Testing a 2-RDM bound against second-order perturbation theory: 6 electrons in 6 orbitals of formamidine with its N1–C bond stretched to 1.90 Å

Formamidine (CH₄N₂, SMILES NC=N, with its heavy atoms numbered from the left), with its N1–C bond stretched from 1.36 to 1.90 Å. Bond lengths in Å: C–N3 1.26; C–H6 1.09. We keep 6 electrons in 6 localized RHF/6-31G* orbitals, and freeze the other 18. Filled in the mean field: 1 = σ(C–H6), 2 = σ(N1–C), 3 = πx(C–N3). Empty: 4 = π*(C–N3), 5 = σ*(N1–C), 6 = σ*(C–H6).

H = Σ h_pq E_pq + ½ Σ (pq|rs)(E_pq E_rs − δ_qr E_ps), where E_pq = a_p†a_q + b_p†b_q, and a and b annihilate up and down electrons. Our bounds are for this finite model, defined by these rounded integrals, with h_pq = h_qp, (pq|rs) = (qp|rs) = (rs|pq) and all others zero. Repulsion integrals under 10 were replaced by their mean field. All energies are in millihartree.
h11 = −2883, h22 = −2470, h33 = −2309, h44 = −2141, h55 = −2156, h66 = −1912, h12 = −93, h15 = 46, h16 = −286, h25 = 302, h26 = −35, h34 = −287, h45 = −4, h56 = 45
(11|11) = 715, (11|22) = 350, (11|33) = 368, (11|44) = 431, (11|55) = 412, (11|66) = 648, (22|22) = 596, (22|33) = 301, (22|44) = 349, (22|55) = 546, (22|66) = 341, (33|33) = 518, (33|44) = 501, (33|55) = 366, (33|66) = 358, (44|44) = 530, (44|55) = 420, (44|66) = 414, (55|55) = 570, (55|66) = 401, (66|66) = 644
(12|12) = 16, (13|13) = 16, (14|14) = 35, (15|15) = 26, (16|16) = 155, (24|24) = 13, (25|25) = 162, (26|26) = 17, (34|34) = 149, (35|35) = 10, (36|36) = 10, (45|45) = 21, (46|46) = 22, (56|56) = 24
(11|12) = −17, (11|15) = 16, (11|16) = 25, (11|25) = −103, (11|26) = 40, (11|34) = 107, (22|12) = 33, (22|15) = −31, (22|16) = 66, (22|25) = 51, (22|26) = −21, (22|34) = 73, (22|56) = −21, (33|16) = 70, (33|25) = −83, (33|34) = −50, (33|56) = 32, (44|16) = 94, (44|25) = −97, (44|56) = 24, (55|12) = 26, (55|15) = −21, (55|16) = 96, (55|25) = −11, (55|26) = −17, (55|34) = 77, (66|12) = −19, (66|15) = 15, (66|16) = −10, (66|25) = −99, (66|26) = 38, (66|34) = 95
(12|15) = −18, (12|16) = 24, (12|56) = −11, (13|14) = 23, (13|36) = 11, (13|46) = 16, (14|24) = 11, (14|36) = 16, (14|45) = −11, (14|46) = 25, (15|16) = −10, (15|56) = 18, (16|25) = −39, (16|26) = −17, (16|34) = 37, (16|56) = 10, (23|45) = −10, (24|45) = −14, (25|26) = −17, (25|34) = −31, (25|56) = −21, (26|56) = −11, (35|45) = 11, (36|46) = 14

To see why a bound on the energy E of the lowest singlet is loose, we weaken the correlation. Let F = Σ ε_p n_p, where ε is the diagonal of the Fock matrix, and replace H by F + λ(H − F). Does the bound get the energy right to second order in λ, and which conditions make it do so? The variational 2-RDM (two-electron reduced density matrix) lower bound, or bootstrap, is a semidefinite program. Its unknowns are the one- and two-body moments (expectation values), and it minimizes ⟨H⟩ under conditions that the true state meets. The moments that it finds, the minimizer, need not be those of any state. They can be taken real, and averaged over spin rotations. We start with the sum rules ⟨N⟩ = 6, ⟨E_pq N⟩ = 6⟨E_pq⟩ and ⟨S²⟩ = 0, and with ⟨O†O⟩ ≥ 0 for every O that removes two electrons (the P condition), adds two (Q) or moves one (G). At each step we try further conditions, shortlist them by their results, and from that list keep the cheapest that gains at least two thirds as much as the best, as λ → 0 when we aim at weak coupling and otherwise at λ = 1. But if we aim at weak coupling and some get the second order right, we keep the cheapest of those.

For orbital 1, say, α1 = a1†a1, β1 = b1†b1, α1′ = 1 − α1, n1 = E11, m1 = 2 − n1, S1 is its spin, and z1, s1 and d1 project on zero, single and double occupation. A configuration lists the number of electrons in each orbital. The upper bound comes from a trial state, here the lowest singlet eigenvector, at −9559.974. Its main configurations, with their weights rounded down, are 222000 92.7%, 220200 3.5%, 202020 2.1%, 022002 0.67%, 121101 0.18%, 211110 0.12%. Numbers are computed in floating point unless they are called proved. Proved bounds are rounded outwards. Unproved energies and gains can be off by 1 in their last digit, as we round them so that they add up. Working uses the printed numbers, an expectation value given without working uses the unrounded moments, and a 0 may be a small number rounded.

The ε_p = h_pp + Σ_i [2(pp|ii) − (pi|pi)], summed over filled i, are −764, −588, −469, 224, 294 and 600. The mean-field determinant has ⟨H⟩ = −9483.
Second-order perturbation theory lowers the energy by λ² times the sum over excitations of a squared matrix element divided by the rise in F. That is 149²/1386 ≈ 16.02 for 33→44, 162²/1764 ≈ 14.88 for 22→55, 155²/2728 ≈ 8.81 for 11→66, 4·39²/2246 ≈ 2.71 for 12→56, 4·31²/1575 ≈ 2.44 for 23→45, 4(16² − 16·37 + 37²)/2057 ≈ 2.01 for 13→46, 35²/1976 ≈ 0.62 for 11→44, 26²/2116 ≈ 0.32 for 11→55 and 1.06 for the rest, which add up to 48.87.

At λ = 1, ½ and ¼, the lowest singlet's energy less the determinant's, divided by λ², is −76.974, −59.310 and −53.498. The gaps that P, Q and G leave, divided by λ², are 5.254, 3.199 and 2.636. Their limit as λ → 0 comes from another semidefinite program, for the first- and second-order changes in the moments, and is 2.271. It isn't zero, so P, Q and G get even the second-order energy wrong.

Step 1. We aim at weak coupling, and look at λ = ¼, with the lowest eigenvector there as the trial state. We show a few of the moments, rounded, in units of 10⁻⁵. We mostly pick ones that differ a lot from the trial state's, or that a test below depends on.
moment | meaning | trial state | minimizer
d4 | π*(C–N3) doubly occupied | 95 | 105
m3n5 | holes in πx(C–N3) times electrons in σ*(N1–C) | 11 | 71
n4n5 | electrons in π*(C–N3) times electrons in σ*(N1–C) | 10 | 73
S3·S4 | spin correlation of πx(C–N3) and π*(C–N3) | −11 | −6
S4·S6 | spin correlation of π*(C–N3) and σ*(C–H6) | −3 | −2
E61² | a pair from σ(C–H6) to σ*(C–H6) | −3090 | −3255
E41E63 | electrons from σ(C–H6) to π*(C–N3) and from πx(C–N3) to σ*(C–H6) | 7 | −732
Against the trial state, the minimizer changes the terms of H that move no electrons by +0.167. Among the others, it saves most on moving a pair from σ(C–H6) to σ*(C–H6) (−0.064), then two electrons from σ(C–H6) and πx(C–N3) to π*(C–N3) and σ*(C–H6) (−0.050), then two electrons from σ(C–H6) and σ(N1–C) to π*(C–N3) (−0.045).
With K = n4 + n5 + n6 electrons excited, ⟨K(K − 1)⟩/⟨K⟩ would be 1 for double excitations alone. It is 1.00 in the trial state and 1.58 in the minimizer, whose excitations come in larger bunches.

To leading order, a double excitation's probability is the square of its amplitude, the moment that moves two electrons from given filled to given empty spin orbitals. So the sum of those squares, divided by half the number of excited electrons, should be at most 1 to that order. It is 0.999 in the trial state and 1.083 in the minimizer, which gets more amplitude than it pays for in excited electrons.

To find the numbered tests, we scan thousands of simple inequalities at the minimizer, and pick a few that it breaks, favouring short ones with a large estimated gain.

(1) W = 2 S3·S4 + S4·S6 vanishes unless π*(C–N3) has an unpaired electron. If only orbital 3 has one too, W ≥ −3/2, and if only 6 has, W ≥ −¾. If both have, W is ¾ in the quartet and −¾ ± ½√3 in the doublets. So, rounding down, W ≥ −(13/8) s4.
⟨(13/8) s4 + 2 S3·S4 + S4·S6⟩ = (13/8)(5) + 2(−6) + (−2) ≈ −5.9, which is impossible. The trial state gives 2.1. Mixing in 5.9/8 ≈ 74% of the trial state would repair it, so alone it can close at most that much of the gap.

(2) An odd number of electrons in πx(C–N3) leaves a net spin. With Y = m3 − 1 and T = S3 + 2 S4, Y + 2Tz is odd, so its square is at least 1, and averaging over rotations gives 3Y² + 4T² ≥ 3.
⟨Y²⟩ = ⟨1 − m3 + 2 z3⟩ = 100000 − 213 + 2(99) = 99985
⟨T²⟩ = ⟨¾ s3 + 3 s4 + 4 S3·S4⟩ = ¾(15) + 3(5) + 4(−6) = 2.25
⟨3Y² + 4T² − 3⟩ = 3(99985) + 4(2.25) − 300000 = −36, which is impossible. The trial state gives 26.4.

Erdahl's T1 condition is ⟨O†O + OO†⟩ ≥ 0 for any sum O of products of three annihilators. The three-body terms cancel. T2 is like T1, but for products of a creator followed by two annihilators. T2′ extends T2 by letting each of its two squares add its own single annihilators, on any of the same orbitals, to O. Braces limit O to some orbitals. Three sets in braces give the orbitals for each of O's three factors. Doublet or quartet limits O to that spin. We can ask that a few orbitals have a positive reduced density matrix, with only the electron numbers and spins that the other orbitals can complete. Its higher moments are new unknowns, shared with any other condition on those orbitals.
A condition's cost is its number of Lagrange multipliers: one for an equation or inequality, and r(r + 1)/2 for each spin block with r rows, which makes 2034 for P, Q and G.
Several candidates are chosen in advance, with each factor on all the filled or all the empty orbitals. They include two blocks of T2′ that we already expect, together, to get the second order right. To search for good orbitals for another condition, we estimate the gains of many choices at the λ that we look at, solve with up to three of the most promising, and list the best at that λ. Other candidates may just take the orbitals of a numbered test. In all we solve with 21 conditions, and list 13.
condition | cost | gap/λ² at 1 | at ½ | at ¼ | as λ → 0
(1) alone | 1 | 5.249 | 3.111 | 2.552 | 2.188
(2) for every choice of orbitals | 30 | 5.254 | 3.146 | 2.569 | 2.178
density matrix of {1,2,5} | 105 | 4.745 | 2.651 | 2.109 | 1.780
doublet T2 on {3,4}†{1,6}{3,4} | 136 | 4.419 | 2.621 | 2.196 | 1.926
T1 on {1,3,4,6} | 220 | 3.914 | 2.144 | 1.711 | 1.450
T2′ on {1,3}†{1,3}{4,6} | 336 | 4.670 | 2.640 | 2.162 | 1.876
T1 on {1,2,3}{1,2,3}{4,5,6} | 423 | 2.743 | 1.056 | 0.794 | 0.705
T2 on {1,2,3}†{4,5,6}{4,5,6} | 423 | 5.254 | 3.199 | 2.636 | 2.271
T2′ on {1,2,3}†{4,5,6}{4,5,6} | 825 | 3.482 | 1.138 | 0.544 | 0.212
T2′ on {4,5,6}†{1,2,3}{1,2,3} | 825 | 3.771 | 1.374 | 0.741 | 0.364
T2′ on {1,2,3}†{4,5,6}{4,5,6} plus T2′ on {4,5,6}†{1,2,3}{1,2,3} | 1650 | 3.456 | 1.075 | 0.440 | 0.000
T2 on {4,5,6}†{1,2,3}{4,5,6} | 1863 | 3.556 | 1.497 | 0.991 | 0.715
doublet T1 | 2485 | 0.894 | 0.340 | 0.257 | 0.256
The cheapest that gets the second order right, to these digits, is T2′ on {1,2,3}†{4,5,6}{4,5,6} plus T2′ on {4,5,6}†{1,2,3}{1,2,3}. We keep T2′ on {1,2,3}†{4,5,6}{4,5,6} plus T2′ on {4,5,6}†{1,2,3}{1,2,3}.

Step 2. We aim at full strength, and look at λ = 1. The unit is now 10⁻⁴.
moment | meaning | trial state | minimizer
m1n5 | holes in σ(C–H6) times electrons in σ*(N1–C) | 33 | 165
m2n4 | holes in σ(N1–C) times electrons in π*(C–N3) | 57 | 299
n4n5 | electrons in π*(C–N3) times electrons in σ*(N1–C) | 52 | 314
E41E54 | electrons from σ(C–H6) to π*(C–N3) and from π*(C–N3) to σ*(N1–C) | 7 | 99
E52E43 | electrons from σ(N1–C) to σ*(N1–C) and from πx(C–N3) to π*(C–N3) | 696 | 912
Against the trial state, the minimizer changes the terms of H that move no electrons by +6.68. Among the others, it saves most on moving two electrons from σ(N1–C) and πx(C–N3) to π*(C–N3) and σ*(N1–C) (−1.34), then a pair from σ(C–H6) to σ*(C–H6) (−1.02), then an electron from σ(C–H6) to σ*(C–H6) (−0.96).
⟨K(K − 1)⟩/⟨K⟩ is 1.62, against 1.08 in the trial state.

(3) This tests the amplitude for moving an electron from σ*(N1–C) to σ*(C–H6) with the T1 operators u = a1b5a6, v = a1a6b6 and w = a1a5b5, writing (u,v) for ⟨u†v + vu†⟩.
(u,u) = ⟨α1β5α6 + α1′β5′α6′⟩ = ⟨½ m1 − ¼ m1n5 − ¼ m1n6 + ¼ n5n6 − ⅓ S1·S5 + ⅓ S1·S6 − ⅓ S5·S6⟩ = ½(237) − ¼(165) − ¼(401) + ¼(72) − ⅓(12) + ⅓(−14) − ⅓(−14) = −9, which is already impossible
(v,v) = ⟨α1α6β6 + α1′α6′β6′⟩ = ⟨½ m1 + d6 − ½ m1n6⟩ = ½(237) + 90 − ½(401) = 8
(w,w) = ⟨α1α5β5 + α1′α5′β5′⟩ = ⟨½ m1 + d5 − ½ m1n5⟩ = ½(237) + 246 − ½(165) = 282
(u,v) = ⟨b6†b5α1′ − b6†b5α6⟩ = ⟨−½ E65n6 + ⅓ E65m1 − ⅙ E61E15⟩ = −½(−11) + ⅓(−67) − ⅙(−24) ≈ −12.8
(u,w) = ⟨a6†a5α1′ − a6†a5β5⟩ = ⟨−½ n5E65 + ⅙ E65m1 + ⅙ E61E15⟩ = −½(−73) + ⅙(−67) + ⅙(−24) ≈ 21.3
(v,w) = ⟨a6†b6†b5a5⟩ = ⟨½ E65²⟩ = ½(77) = 38.5
For O = 8u + 5v − w, (O,O) = 64(−9) + 25(8) + 282 + 80(−12.8) − 16(21.3) − 10(38.5) ≈ −1844, which is impossible. The trial state gives 788.

(4) This tests the amplitude for moving an electron from σ(C–H6) to σ*(N1–C) with the T2 operators u = E14a3, v = E54a3 and w = E64a3.
(u,u) = ⟨m3 − ½ m1m3 + ½ m1n4 − ½ m3n4 − 2 S1·S4⟩ = 812 − ½(167) + ½(215) − ½(1597) − 2(5) = 27.5
(v,v) = ⟨n4 − ½ m3n4 + ½ m3n5 − ½ n4n5 − 2 S4·S5⟩ = 836 − ½(1597) + ½(231) − ½(314) − 2(1) = −6, which is already impossible
(w,w) = ⟨n4 − ½ m3n4 + ½ m3n6 − ½ n4n6 − 2 S4·S6⟩ = 836 − ½(1597) + ½(134) − ½(165) − 2(−14) = 50
(u,v) = ⟨½ E51m3 + E41E54⟩ = ½(−90) + 99 = 54
(u,w) = ⟨½ E61m3 + E41E64⟩ = ½(−112) + 11 = −45
(v,w) = ⟨½ E65m3 + E45E64⟩ = ½(71) + 0 = 35.5
For O = u − v + w, (O,O) = 27.5 + (−6) + 50 − 2(54) + 2(−45) − 2(35.5) = −197.5, which is impossible. The trial state gives 93.

We solve with 13 conditions, and list 7.
condition | cost | gap/λ² at 1 | at ½ | at ¼ | as λ → 0
T2 on {1,5,6}†{3}{4} | 27 | 3.222 | 0.995 | 0.407 | 0.000
density matrix of {1,5,6} | 105 | 3.255 | 1.013 | 0.413 | 0.000
quartet T2 on {1,3,4,6} | 300 | 2.712 | 0.796 | 0.320 | 0.000
T1 on {1,2,3}{4,5,6}{4,5,6} | 423 | 2.688 | 0.769 | 0.308 | 0.000
doublet T1 on {1,3}{4,5,6}{1,2,3,4} | 595 | 2.004 | 0.586 | 0.239 | 0.000
T2 on {1,2,5,6}†{3,4}{3,4,5} | 606 | 2.608 | 0.828 | 0.343 | 0.000
T2 on {1,2,3}†{1,2,3}{4,5,6} | 1863 | 2.328 | 0.598 | 0.225 | 0.000
We keep doublet T1 on {1,3}{4,5,6}{1,2,3,4}.

Step 3. We aim at full strength, and look at λ = 1.
moment | meaning | trial state | minimizer
m1m2 | holes in σ(C–H6) times holes in σ(N1–C) | 27 | 107
m1n4 | holes in σ(C–H6) times electrons in π*(C–N3) | 50 | 126
m2n5 | holes in σ(N1–C) times electrons in σ*(N1–C) | 937 | 980
m2n6 | holes in σ(N1–C) times electrons in σ*(C–H6) | 52 | 111
E41E63 | electrons from σ(C–H6) to π*(C–N3) and from πx(C–N3) to σ*(C–H6) | −342 | −432
Against the trial state, the minimizer changes the terms of H that move no electrons by +3.81. Among the others, it saves most on moving two electrons from σ(C–H6) and πx(C–N3) to π*(C–N3) and σ*(C–H6) (−0.86), then two electrons from σ(N1–C) and πx(C–N3) to π*(C–N3) and σ*(N1–C) (−0.66), then a pair from σ(N1–C) to σ*(N1–C) (−0.60).
⟨K(K − 1)⟩/⟨K⟩ is 1.28, against 1.08 in the trial state.

(5) This tests the amplitude for moving a pair from σ(C–H6) to σ(N1–C) with the T1 operators u = a2a5b6, v = a2b2a5 and w = a1b1a5.
(u,u) = ⟨α2α5β6 + α2′α5′β6′⟩ = ⟨½ m2 − ¼ m2n5 − ¼ m2n6 + ¼ n5n6 + ⅓ S2·S5 − ⅓ S2·S6 − ⅓ S5·S6⟩ = ½(522) − ¼(980) − ¼(111) + ¼(77) + ⅓(−18) − ⅓(−3) − ⅓(0) = 2.5
(v,v) = ⟨α2β2α5 + α2′β2′α5′⟩ = ⟨½ n5 + z2 − ½ m2n5⟩ = ½(514) + 244 − ½(980) = 11
(w,w) = ⟨α1β1α5 + α1′β1′α5′⟩ = ⟨½ n5 + z1 − ½ m1n5⟩ = ½(514) + 87 − ½(100) = 294
(u,v) = ⟨b6†b2α2′ − b6†b2α5⟩ = ⟨½ E62m2 − ⅓ E62n5 − ⅙ E52E65⟩ = ½(−14) − ⅓(−2) − ⅙(−7) ≈ −5.2
(u,w) = ⟨−a2†b6†b1a1⟩ = ⟨−½ E21E61⟩ = −½(−21) = 10.5
(v,w) = ⟨a2†b2†b1a1⟩ = ⟨½ E21²⟩ = ½(95) = 47.5
For O = 6u + 5v − w, (O,O) = 36(2.5) + 25(11) + 294 + 60(−5.2) − 12(10.5) − 10(47.5) = −254, which is impossible. The trial state gives 478.

We solve with 11 conditions, and list 7.
condition | cost | gap/λ² at 1 | at ½ | at ¼ | as λ → 0
(5) with any coefficients | 6 | 1.988 | 0.579 | 0.234 | 0.000
T1 on {1,2,3}{1,2,3}{4,5,6} | 423 | 1.865 | 0.480 | 0.187 | 0.000
T1 on {1,2,3}{4,5,6}{4,5,6} | 423 | 1.897 | 0.535 | 0.215 | 0.000
density matrix of {1,2,5,6} | 860 | 1.009 | 0.300 | 0.118 | 0.000
T1 on {1,2,3,5,6} | 875 | 1.341 | 0.370 | 0.148 | 0.000
T1 on {1,2,4,5,6} | 875 | 1.291 | 0.350 | 0.141 | 0.000
T2 on {4,5,6}†{1,2,3}{4,5,6} | 1863 | 1.895 | 0.510 | 0.202 | 0.000
We keep the density matrix of {1,2,5,6}.

Step 4. We aim at full strength, and look at λ = 1.
moment | meaning | trial state | minimizer
m1m3 | holes in σ(C–H6) times holes in πx(C–N3) | 35 | 73
m1n4 | holes in σ(C–H6) times electrons in π*(C–N3) | 50 | 90
n4n6 | electrons in π*(C–N3) times electrons in σ*(C–H6) | 36 | 68
E52E43 | electrons from σ(N1–C) to σ*(N1–C) and from πx(C–N3) to π*(C–N3) | 696 | 784
E61E43 | electrons from σ(C–H6) to σ*(C–H6) and from πx(C–N3) to π*(C–N3) | −525 | −571
Against the trial state, the minimizer changes the terms of H that move no electrons by +1.93. Among the others, it saves most on moving two electrons from σ(N1–C) and πx(C–N3) to π*(C–N3) and σ*(N1–C) (−0.55), then two electrons from σ(C–H6) and πx(C–N3) to π*(C–N3) and σ*(C–H6) (−0.41), then a pair from σ(N1–C) to σ*(N1–C) (−0.37).

We solve with 8 conditions, and list 5.
condition | cost | gap/λ² at 1 | at ½ | at ¼ | as λ → 0
density matrices of {1,2,3}, {1,2,4}, {2,3,4} and {3,4,5} | 420 | 1.002 | 0.293 | 0.114 | 0.000
T1 on {1,2,3}{4,5,6}{4,5,6} | 423 | 0.958 | 0.267 | 0.104 | 0.000
T2 on {1,2,3} | 423 | 1.009 | 0.300 | 0.118 | 0.000
doublet T1 on {1,4,6}{3,4,5,6}{1,2,3,5,6} | 1711 | 0.731 | 0.211 | 0.084 | 0.000
T2 on {1,2,3}†{1,2,3}{4,5,6} | 1863 | 0.984 | 0.235 | 0.083 | 0.000
We keep doublet T1 on {1,4,6}{3,4,5,6}{1,2,3,5,6}.

At λ = 1 the gap is now 0.731, and the error in the second-order energy has gone from 2.271 to 0.000. Leaving out each addition in turn would lose 0.158, 0.000, 0.467 and 0.278 at λ = 1. For comparison, P, Q and G would leave 0.892 with all of T1 at a cost of 2695, or 0.097 with all of T2′ at a cost of 30201.

For the conditions that we kept, the Lagrange multipliers write H as a constant plus terms with nonnegative expectation values (a sum-of-squares certificate, too long to print). Rounding them and the trial state, checking in exact arithmetic and rounding the result outwards proves −9560.706 ≤ E ≤ −9559.973.
Evaluating the certificate in the trial state shows where the remaining gap is, rounded so as to add up: 0.018 in P, 0.018 in Q, 0.350 in G, 0.070 in T2′ on {1,2,3}†{4,5,6}{4,5,6} plus T2′ on {4,5,6}†{1,2,3}{1,2,3}, 0.001 in doublet T1 on {1,3}{4,5,6}{1,2,3,4}, 0.063 in the density matrix of {1,2,5,6} and 0.211 in doublet T1 on {1,4,6}{3,4,5,6}{1,2,3,5,6}.